Freezing one spin at a time: a lower bound for a 12-site piece of the triangular lattice in the Hubbard model

The sites, with one orbital each, lie on a triangular grid:

 1   2   3       4   5
       6   7   8   9
    10  11  12

The 19 nearest-neighbour bonds are 1–2–3, 4–5, 6–7–8–9, 10–11–12, 2–6, 3–6, 3–7, 4–8, 4–9, 5–9, 6–10, 6–11, 7–11, 7–12 and 8–12. The Hamiltonian is H = −t Σ hᵢⱼ + Σ εᵢnᵢ + U Σ nᵢ↑nᵢ↓, where hᵢⱼ = Σσ (c†ᵢσ cⱼσ + h.c.) hops along a bond. Here t = 1 and U = 3, so energies are in units of t. The site energy εᵢ is 2 on site 8, and 0 elsewhere.

We bound E₀, the lowest energy of this finite lattice model with 12 electrons, from below using only 12×12 matrices.

Bounds are rounded outwards (lower ones down, upper ones up), unless marked “about”. Gaps and percentages come from the printed numbers.

The one-electron levels are −3.585, −2.361, −1.565, −0.805, −0.313, 0.699, 1 (twice), 1.257, 1.521, 1.974 and 3.178, so 12 free electrons close a shell below a gap of 0.301. Minimizing the one-body part and the interaction separately gives about −15.86. From above, the best determinant found, which breaks spin symmetry with |n↑ − n↓| up to 0.78, gives −7.130 and a Lanczos vector of spin 0 over 853,776 determinants gives E₀ ≤ −8.251, a correlation energy of 1.121.

Every multiplet has a state with six electrons of each spin. Write H = H↑ + H↓, where H↑ has the up spins' one-body terms and half of the interaction. The down electrons don't move in H↑ (a Falicov–Kimball model), so its minimum is found by freezing them on six sites, raising those by 1.5, and filling the lowest six levels. H↓ has the same minimum. There are 924 patterns, in 672 symmetry classes, and all were bounded in interval arithmetic in 0.03 s. These are the lowest eight and the highest two. A bond is cut if just one of its ends holds a frozen electron.

frozen on | equivalent patterns | bonds cut | moving electrons there | energy ≥
{2, 4, 6, 7, 8, 11} | 2 | 12 | 1.36 | −5.2064
{2, 5, 6, 7, 8, 11} | 1 | 13 | 1.28 | −5.1295
{3, 4, 5, 6, 8, 11} | 2 | 13 | 1.32 | −5.0881
{2, 4, 6, 8, 11, 12} | 2 | 12 | 1.42 | −5.0743
{2, 3, 4, 7, 8, 11} | 2 | 12 | 1.42 | −5.0595
{4, 5, 6, 8, 9, 11} | 1 | 9 | 1.55 | −5.0533
{3, 4, 6, 7, 8, 11} | 2 | 10 | 1.48 | −5.0474
{2, 4, 6, 7, 8, 10} | 2 | 12 | 1.42 | −5.0298
{1, 2, 3, 4, 5, 10} | 2 | 8 | 2.07 | −3.6427
{1, 2, 3, 7, 10, 12} | 1 | 9 | 2.56 | −3.6218

With {2, 4, 6, 7, 8, 11} frozen, the filled levels are −2.605, −1.860, −0.957, −0.477, −0.164 and 0.857, and the next is 1.759. Before rounding, the filled levels add up to the table's first energy, so E₀ ≥ 2×(−5.2064) = −10.4128. That closes 72% of the distance from −15.86 to the upper bound and leaves 193% of the correlation energy.

Nothing yet makes the frozen and the moving electrons share one density, as the two spins do at Sᶻ = 0 in any multiplet. Adding Σ wᵢ(nᵢ↑ − nᵢ↓) to H↑ and subtracting it from H↓ leaves H unchanged, and keeps the halves mirror images. A moving electron now pays wᵢ and a frozen one −wᵢ. The table gives mean densities per spin and site for the pattern above, each rounded on its own, and tuned values of w, with w₁ = 0.

equivalent sites | frozen | moving | trial state | w
1 | 0 | 0.85 | 0.54 | 0
2 | 1 | 0.26 | 0.51 | −0.13
3 | 0 | 0.66 | 0.50 | −0.28
4, 9 | 1/2 | 0.48 | 0.58 | −0.29
5 | 0 | 0.94 | 0.50 | −0.14
6 | 1 | 0.27 | 0.45 | −0.42
7 | 1 | 0.26 | 0.46 | −0.35
8 | 1 | 0.14 | 0.35 | −0.79
10 | 0 | 0.73 | 0.52 | −0.23
11 | 1 | 0.25 | 0.48 | −0.33
12 | 0 | 0.68 | 0.50 | −0.27

lowest patterns now | bonds cut | filled levels' sum ≥ | Σw over the pattern | energy ≥
{1, 3, 5, 6, 8, 11} | 15 | −6.5114 | −1.96 | −4.5514
{1, 2, 3, 5, 10, 12} | 10 | −5.5935 | −1.05 | −4.5435
{2, 5, 7, 10, 11, 12} | 11 | −5.9901 | −1.45 | −4.5401
{1, 3, 4, 6, 9, 11} | 13 | −6.1455 | −1.61 | −4.5355
{1, 3, 4, 9, 10, 12} | 13 | −5.8945 | −1.36 | −4.5345
{1, 3, 5, 8, 10, 11} | 14 | −6.3022 | −1.77 | −4.5322

So E₀ ≥ 2×(−4.5514) = −9.1028, and the gap shrinks by 61%, to 76% of the correlation energy. For other U and electron numbers N the same steps give:

U | N | a lowest pattern at w = 0 | bonds cut | E₀ ≥ | with tuned w | E₀ ≤ (determinant)
−4 | 12 | {1, 3, 4, 5, 10, 12} | 12 | −33.169 | −32.542 | −30.746
0.5 | 12 | {2, 4, 6, 7, 8, 11} | 12 | −14.716 | −14.303 | −14.223
2 | 12 | {2, 4, 6, 7, 8, 11} | 12 | −11.899 | −10.838 | −9.822
4 | 12 | {2, 4, 6, 7, 8, 11} | 12 | −9.169 | −7.694 | −5.111
8 | 12 | {2, 5, 6, 7, 8, 11} | 13 | −5.903 | −4.289 | −1.746
16 | 12 | {1, 3, 5, 6, 8, 11} | 15 | −3.385 | −1.560 | 0.123
3 | 6 | {1, 8, 10} | 7 | −14.352 | −13.278 | −12.547
3 | 8 | {1, 3, 5, 8} | 10 | −14.614 | −13.815 | −12.644
3 | 10 | {4, 5, 6, 8, 11} | 12 | −13.448 | −12.331 | −10.683
3 | 14 | {2, 3, 6, 7, 8, 11, 12} | 5 | −5.909 | −4.065 | −2.153
3 | 16 | {2, 3, 6, 7, 8, 10, 11, 12} | 3 | 0.701 | 2.687 | 4.000
3 | 18 | {1, 2, 3, 4, 6, 7, 8, 11, 12} | 5 | 8.938 | 10.490 | 11.242